A sum of squares for the transverse-field Ising model on an open chain of four sites

Each site has a spin ½ with Pauli matrices X, Y, Z, and a string is a product of these. Enclose the lowest eigenvalue E₀ of
  (a) H = −2Z₁Z₂ − Z₂Z₃ − 2Z₃Z₄ − 2X₁ − 2X₂ − 2X₃ − 2X₄
  (b) H = Z₁Z₂ + Z₂Z₃ + Z₃Z₄ − 3X₁ − 4X₂ − 4X₃ − 3X₄
  (c) H = 2Z₁Z₂ − 3Z₂Z₃ + 2Z₃Z₄ − 2X₁ − 5X₂ − 5X₃ − 2X₄

Bounds are rounded outwards (lower ones down, upper ones up). Unless stated otherwise, percentages come from the rounded numbers as printed.

(a) Giving each term its own lowest eigenvalue, E₀ ≥ −13. The aim is to write the energy as a constant plus squares A†A, whose means cannot be negative. H is unchanged by the site permutation (1 4)(2 3). Average the ground state over the group that this generates, and write ≃ between operators that then have equal means. Then H ≃ −4Z₁Z₂ − Z₂Z₃ − 4X₁ − 4X₂. In A†A, two strings with real coefficients leave a cross term only if they commute, and a relative factor i reverses that. Take
  A₁ = 5 − 6X₂ − 3iY₁Z₂ − 2iY₂Z₃
    A₁†A₁ = 74 − 60X₂ + 36Y₁Y₂ − 24Z₂Z₃
  A₂ = 8Z₁ − 6Z₂ − 6iY₁ + 3iY₂
    A₂†A₂ = 145 − 96Z₁Z₂ − 96X₁ − 36X₂ − 36Y₁Y₂
Let W = A₁†A₁ + A₂†A₂, and compare it with the energy term by term:
operator | coefficient in W | in 24H
Z₁Z₂ | −96 | −96
Z₂Z₃ | −24 | −24
X₁ | −96 | −96
X₂ | −60 − 36 = −96 | −96
Y₁Y₂ | 36 − 36 = 0 | 0
1 | 74 + 145 = 219 | 0
So 24H ≃ W − 219. As ⟨W⟩ ≥ 0, E₀ ≥ −73/8 = −9.125.

For an upper bound, start from the state with X₁ = X₂ = X₃ = X₄ = 1. With c = cos θ and s = sin θ, U = exp(iθG/2) has U†PU = cP + i·sPG if P anticommutes with G. Apply U in turn for
  G = Y₃Z₄, c₁ = 15/17, s₁ = 8/17
  G = Z₁Y₂, c₂ = 15/17, s₂ = 8/17
  G = Z₂Y₃, c₃ = 40/41, s₃ = 9/41
Only products of the fixed strings have nonzero means in the starting state, so ⟨Z₁Z₂⟩ = s₂ = 8/17, ⟨Z₂Z₃⟩ = c₁s₃ = 135/697, ⟨Z₃Z₄⟩ = s₁c₃ = 320/697, ⟨X₁⟩ = c₂ = 15/17, ⟨X₂⟩ = c₂c₃ = 600/697, ⟨X₃⟩ = c₁c₃ = 600/697, ⟨X₄⟩ = c₁ = 15/17. This gives ⟨H⟩ = −2·(8/17) − 135/697 − 2·(320/697) − 2·(15/17) − 2·(600/697) − 2·(600/697) − 2·(15/17) = −6291/697 ≤ −9.0258.

Hence −9.125 ≤ E₀ ≤ −9.0258, a gap of 1.1% of the trial energy's depth below the spectrum's mean (at 0). Numerically (uncertified) E₀ ≈ −9.0970, so the upper bound has 72% of the slack. Of the unrounded lower bound's slack in the ground state, in shares rounded to add up, the squares in turn hold 62%, 38%.

(b) Term by term, E₀ ≥ −17. Average as before. Then H ≃ 2Z₁Z₂ + Z₂Z₃ − 6X₁ − 8X₂. Take
  A₁ = 1 + 8Z₃Z₄ − 8iY₃Z₄ + Z₂Z₄
    A₁†A₁ = 130 + 16Z₃Z₄ + 2Z₂Z₄ − 128X₃ + 16Z₂Z₃ ≃ 130 + 16Z₁Z₂ + 2Z₁Z₃ − 128X₂ + 16Z₂Z₃
  A₂ = 6 + Z₁Z₂ − 6X₁
    A₂² = 73 + 12Z₁Z₂ − 72X₁
Let W = 3A₁†A₁ + 4A₂²:
operator | in W | in 48H
Z₁Z₂ | 3·16 + 4·12 = 96 | 96
Z₂Z₃ | 3·16 = 48 | 48
X₁ | 4·(−72) = −288 | −288
X₂ | 3·(−128) = −384 | −384
Z₁Z₃ | 3·2 = 6 | 0
1 | 3·130 + 4·73 = 682 | 0
So 48H ≃ W − 682 − 6Z₁Z₃. As ⟨W⟩ ≥ 0 and no string's mean exceeds 1 in size, E₀ ≥ (−682 − 6)/48 = −43/3 ≥ −14.3334.

For an upper bound, take these blocks side by side (unnormalized, with Z = 1 on ↑):
  5|↑↑⟩ + 6|↑↓⟩ + 6|↓↑⟩ + 5|↓↓⟩ on sites 1 and 2, with ⟨X₁⟩ = ⟨X₂⟩ = 60/61, ⟨Z₂⟩ = 0, ⟨Z₁Z₂⟩ = −11/61
  5|↑↑⟩ + 6|↑↓⟩ + 6|↓↑⟩ + 5|↓↓⟩ on sites 3 and 4, with ⟨X₃⟩ = ⟨X₄⟩ = 60/61, ⟨Z₃⟩ = 0, ⟨Z₃Z₄⟩ = −11/61
A term's mean is the product of its parts' means in the blocks. This gives ⟨H⟩ = −11/61 − 11/61 − 3·(60/61) − 4·(60/61) − 4·(60/61) − 3·(60/61) = −862/61 ≤ −14.1311.

Hence −14.3334 ≤ E₀ ≤ −14.1311, a gap of 1.4% of the trial energy's depth below the spectrum's mean (at 0). Numerically E₀ ≈ −14.2058, so the lower bound has 63% of the slack. The squares hold 3%, 2%, and the leftover terms 95%.

(c) Term by term, E₀ ≥ −21. Average as before. Then H ≃ 4Z₁Z₂ − 3Z₂Z₃ − 4X₁ − 10X₂. Take
  A₁ = 7 + 2Z₁Z₂ − 2Z₂Z₃ − 6X₂
    A₁² = 93 + 28Z₁Z₂ − 28Z₂Z₃ − 84X₂ − 8Z₁Z₃
  A₂ = 1 + Z₂Z₃ + 4Z₃Z₄ − 4iZ₃Y₄
    A₂†A₂ = 34 + 2Z₂Z₃ + 8Z₃Z₄ + 8Z₂Z₄ − 32X₄ ≃ 34 + 2Z₂Z₃ + 8Z₁Z₂ + 8Z₁Z₃ − 32X₁
Let W = A₁² + A₂†A₂:
operator | in W | in 9H
Z₁Z₂ | 28 + 8 = 36 | 36
Z₂Z₃ | −28 + 2 = −26 | −27
X₁ | −32 | −36
X₂ | −84 | −90
Z₁Z₃ | −8 + 8 = 0 | 0
1 | 93 + 34 = 127 | 0
So 9H ≃ W − 127 − Z₂Z₃ − 4X₁ − 6X₂. Thus E₀ ≥ (−127 − 1 − 4 − 6)/9 = −46/3 ≥ −15.3334.

For an upper bound, start from the state with X₁ = X₂ = X₃ = X₄ = 1. Apply U in turn for
  G = Y₂Z₃, c₁ = 24/25, s₁ = 7/25
  G = Z₃Y₄, c₂ = 24/25, s₂ = −7/25
  G = Y₁Z₂, c₃ = 24/25, s₃ = −7/25
Then ⟨Z₁Z₂⟩ = s₃ = −7/25, ⟨Z₂Z₃⟩ = s₁ = 7/25, ⟨Z₃Z₄⟩ = s₂ = −7/25, ⟨X₁⟩ = c₃ = 24/25, ⟨X₂⟩ = c₁c₃ = 576/625, ⟨X₃⟩ = c₁c₂ = 576/625, ⟨X₄⟩ = c₂ = 24/25. This gives ⟨H⟩ = 2·(−7/25) − 3·(7/25) + 2·(−7/25) − 2·(24/25) − 5·(576/625) − 5·(576/625) − 2·(24/25) = −15.016.

Hence −15.3334 ≤ E₀ ≤ −15.016, a gap of 2.1% of the trial energy's depth below the spectrum's mean (at 0). Numerically E₀ ≈ −15.0454, so the lower bound has 91% of the slack. The squares hold 23%, 22%, and the leftover terms 55%.